Counting the bound states of the Buckingham polarization potential

In the continuum in three dimensions, H = −∇² + V(r) (ħ = 1, mass ½), with V(r) = −300/(1 + r²)². For E = 0, −50 and −120, limit the number N(ℓ) of levels below E with angular momentum ℓ, and the total Σ(2ℓ + 1)N(ℓ).

Limits and their constants are rounded outwards to the digits shown (lower ones down, upper ones up), before being turned into whole counts; bounds on q may have an extra margin. The tables' limits and the percentages come from the printed numbers.

In t = ln r, N(ℓ) counts the levels of −d²/dt² − q below −λ², where λ = ℓ + ½ and q = r²(E − V). At E = 0, q = 300r²/(1 + r²)², which peaks at r ≈ 1.0. As q ≤ 75.01 ≤ 9.5², only ℓ ≤ 8 can count (Hardy). Each nodal interval needs its own share of ∫q₊^p dt, where q₊ = max(q, 0) (Bargmann for p = 1, otherwise Glaser–Martin–Grosse–Thirring):
∫q₊ dt = 150, times 1/2, gives N ≤ 75.00/λ
∫q₊² dt = 7500, times 3/16, gives N ≤ 1407/λ³
∫q₊⁴ dt = 202500000/7 ≈ 2.8929×10⁷, times 945/8192, gives N ≤ 3338000/λ⁷
∫√q₊ dt = 5π√3 ≈ 27.207, times 2/π, gives N ≤ 17.33, as V is monotonic (Calogero–Cohn)
Solvable wells in t, with y ∝ r^b, give both limits. Pöschl and Teller's c + Ay/(1 + y)² has ⌈(√(A + b²/4) − 2√(λ² − c))/b − ½⌉ levels. A negative count means none. Interval arithmetic proves:
(a) Aimed at ℓ = 0, y = r² allows q ≥ 300y/(1 + y)², so N ≥ ⌈8.174 − λ⌉.
(b) Aimed at ℓ = 0, y = r² allows q ≤ 300y/(1 + y)², so N ≤ ⌈8.175 − λ⌉.
The table has the three integral limits that depend on λ, which are to be rounded down, and the lettered ones, which are to be rounded up. Then come the range that all the limits prove, Calogero and Cohn's included, and the true N from a validated node count.
ℓ | p=1 | p=2 | p=4 | (a) | (b) | proved | N
0 | 150 | 11300 | 428000000 | 7.67 | 7.68 | 8 | 8
1 | 50.0 | 417 | 196000 | 6.67 | 6.68 | 7 | 7
2 | 30.0 | 90.1 | 5470 | 5.67 | 5.68 | 6 | 6
3 | 21.5 | 32.9 | 519 | 4.67 | 4.68 | 5 | 5
4 | 16.7 | 15.5 | 89.4 | 3.67 | 3.68 | 4 | 4
5 | 13.7 | 8.46 | 21.93 | 2.67 | 2.68 | 3 | 3
6 | 11.6 | 5.13 | 6.81 | 1.67 | 1.68 | 2 | 2
7 | 10.0 | 3.34 | 2.51 | 0.67 | 0.68 | 1 | 1
8 | 8.83 | 2.30 | 1.05 | −0.33 | −0.32 | 0 | 0
The total is exactly 8 + 21 + 30 + 35 + 36 + 33 + 26 + 15 = 204. For ℓ ≤ 8, Bargmann alone allows 1313, and all the integrals 607. Numerically, as λ rises from ½, N drops at λ ≈ 1.1747, 2.1747, 3.1747, 4.1747, 5.1747, 6.1747, 7.1747 and 8.1747. These have Σλ ≈ 37.3976 and Σλ³ ≈ 1406.26, which are 50% and 99.9% of their Lieb–Thirring limits, 75.00 and 1407.

At E = −50, q = 50r²(6/(1 + r²)² − 1), which peaks at r ≈ 0.69 and vanishes at 1.20. As q ≤ 41.76 ≤ 6.5², only ℓ ≤ 5 can count. The integrals are about 52.526, 1521.8, 1866600 and 12.115, so N ≤ 26.27/λ, 285.4/λ³, 215400/λ⁷ and 7.72.
Morse's c + A(2y − y²) has ⌈(√A − √(λ² − c))/|b| − ½⌉ levels.
(a) Aimed at ℓ = 4, y = (r/0.69)^(5/4) allows q ≥ −15.41 + 57(2y − y²), so N ≥ ⌈5.539 − 4√(λ² + 15.41)/5⌉.
(b) Aimed at ℓ = 0, y = (r/0.72)^(3/2) allows q ≥ −2.13 + 41(2y − y²), so N ≥ ⌈3.768 − 2√(λ² + 2.13)/3⌉.
(c) Aimed at ℓ = 4, y = (r/0.63)⁴ allows q ≤ 12.05 + 140y/(1 + y)², so N ≤ ⌈2.500 − √(λ² − 12.05)/2⌉ for λ² > 12.05.
(d) Aimed at ℓ = 0, y = (r/0.55)^(5/2) allows q ≤ 0.14 + 196y/(1 + y)², so N ≤ ⌈5.123 − 4√(λ² − 0.14)/5⌉.
ℓ | p=1 | p=2 | p=4 | (a) | (b) | (c) | (d) | proved | N
0 | 52.6 | 2290 | 27600000 | 2.37 | 2.73 | none | 4.86 | 3–5 | 4
1 | 17.6 | 84.6 | 12700 | 2.17 | 2.37 | none | 3.97 | 3–4 | 3
2 | 10.6 | 18.3 | 353 | 1.81 | 1.83 | none | 3.15 | 2–4 | 3
3 | 7.51 | 6.66 | 33.5 | 1.33 | 1.23 | 2.28 | 2.34 | 2–3 | 2
4 | 5.84 | 3.14 | 5.77 | 0.76 | 0.61 | 1.07 | 1.54 | 1–2 | 1
5 | 4.78 | 1.72 | 1.42 | 0.13 | −0.03 | 0.37 | 0.74 | 1 | 1
The total, 62, is bracketed by 3 + 9 + 10 + 14 + 9 + 11 = 56 and 5 + 12 + 20 + 21 + 18 + 11 = 87.

At E = −120, q = 60r²(5/(1 + r²)² − 2), which peaks at r ≈ 0.49 and vanishes at 0.762. As q ≤ 18.03 ≤ 4.5², only ℓ ≤ 3 can count. The integrals are about 20.263, 248.90, 56262 and 7.2898, so N ≤ 10.14/λ, 46.67/λ³, 6491/λ⁷ and 4.65.
(a) Aimed at ℓ = 2, y = (r/0.49)^(3/2) allows q ≥ −3.42 + 21(2y − y²), so N ≥ ⌈2.555 − 2√(λ² + 3.42)/3⌉.
(b) Aimed at ℓ = 0, y = (r/0.49)² allows q ≥ 18(2y − y²), so N ≥ ⌈1.621 − λ/2⌉.
(c) Aimed at ℓ = 2, y = (r/0.44)⁴ allows q ≤ 3.66 + 68y/(1 + y)², so N ≤ ⌈1.622 − √(λ² − 3.66)/2⌉ for λ² > 3.66.
(d) Aimed at ℓ = 0, y = (r/0.43)^(5/2) allows q ≤ 0.1 + 76y/(1 + y)², so N ≤ ⌈3.023 − 4√(λ² − 0.1)/5⌉.
ℓ | p=1 | p=2 | p=4 | (a) | (b) | (c) | (d) | proved | N
0 | 20.3 | 374 | 831000 | 1.27 | 1.37 | none | 2.72 | 2–3 | 2
1 | 6.76 | 13.9 | 380 | 0.96 | 0.87 | none | 1.85 | 1–2 | 2
2 | 4.06 | 2.99 | 10.7 | 0.48 | 0.37 | 0.82 | 1.04 | 1 | 1
3 | 2.90 | 1.09 | 1.01 | −0.09 | −0.13 | 0.16 | 0.24 | 0–1 | 0
The total, 13, is bracketed by 2 + 3 + 5 = 10 and 3 + 6 + 5 + 7 = 21.